Inner projections for two anyons with statistics parameter 2/3 in a trap, with dipolar repulsion

Two anyons in a plane gain the phase exp(iπα), α = 2/3, on exchange, and their wavefunction vanishes at contact. They have H = ½(p₁² + p₂² + r₁² + r₂²) + V in oscillator units, with V = 2/r³ at distance r. E is the lowest level with relative angular momentum α and an unexcited centre of mass.

Bounds are rounded outwards (lower ones down, upper ones up). Gaps come from the printed numbers.

Write the state as f(r) times the free r^(2/3) exp(−r²/4). On f, H = 8/3 + K + V, and means ⟨…⟩ have the weight r^(7/3) exp(−r²/2). Here Krᵏ = k rᵏ − k(k + 4/3) rᵏ⁻², so Kr = −(7/3)/r + r and Kr² = −20/3 + 2r². Its levels are 0, 2, 4, … ⟨Krᵏ⟩ = 0 and ⟨r⟩ = μ = √2 Γ(13/6)/Γ(5/3) ≈ 1.695560 give ⟨r⁻¹⟩ = (3/7)μ, ⟨r²⟩ = 10/3, ⟨r³⟩ = (13/3)μ, ⟨r⁴⟩ = 160/9, ⟨r⁵⟩ = (247/9)μ, ⟨r⁶⟩ = 3520/27 and ⟨r⁷⟩ = (6175/27)μ.

Schwarz's inequality gives V ≥ |g⟩⟨g|/⟨g²/V⟩ for any g. Choosing g = (K − ε)f makes this weaker repulsion solvable: it lifts as many of K's levels above ε as the quadratic form G = ⟨fg⟩ + ⟨g²/V⟩ has negative directions. Try f = 1, with Kf = 0 and 1/V = r³/2:
⟨r³f²⟩ = ⟨r³⟩ = (13/3)μ.
So G ≈ 3.6737ε² − ε, negative from 0 to 0.272. Hence E − 8/3 ≥ 0.272.

At ε = 0.714, one level must be lifted:
f = 1 − 9.4r + 0.56r²
g ≈ 21.9333/r − 4.44733 − 2.6884r + 0.72016r² (used unrounded)
⟨fg⟩ ≈ ⟨21.933333/r − 210.62067 + 51.3992r + 23.500613r² − 8.275008r³ + 0.4032896r⁴⟩ ≈ −82.8270
⟨g²/V⟩ ≈ ⟨240.53556r − 97.544844r² − 49.076186r³ + 27.75172r⁴ + 0.41095571r⁵ − 1.9360781r⁶ + 0.25931521r⁷⟩ ≈ 82.7468.
G ≈ −0.0802 < 0, so E − 8/3 ≥ 0.714. Bazley's projection on 1, 2, 4, 8 and 16 of K's eigenfunctions gives 0.272, 0.449, 0.609, 0.689 and 0.7144.

Building f from the first n of 1, r, r², …, with Rayleigh–Ritz in the same, encloses E − 8/3. Gaps are relative to V's shift of this level, about 0.720.
n | lower | upper | gap | time
2 | 0.668 | 0.731 | 8.8% | 9 ms
3 | 0.714 | 0.730 | 2.2% | 9 ms
4 | 0.7189 | 0.7270 | 1.1% | 10 ms
6 | 0.7192 | 0.7219 | 0.38% | 20 ms
8 | 0.71975 | 0.72045 | 0.097% | 30 ms
12 | 0.720218 | 0.720269 | 0.0071% | 60 ms
16 | 0.7202492 | 0.7202588 | 0.0013% | 0.11 s
24 | 0.72025037 | 0.72025101 | 8.9×10⁻⁵% | 0.25 s
So 3.38691703 ≤ E ≤ 3.38691768.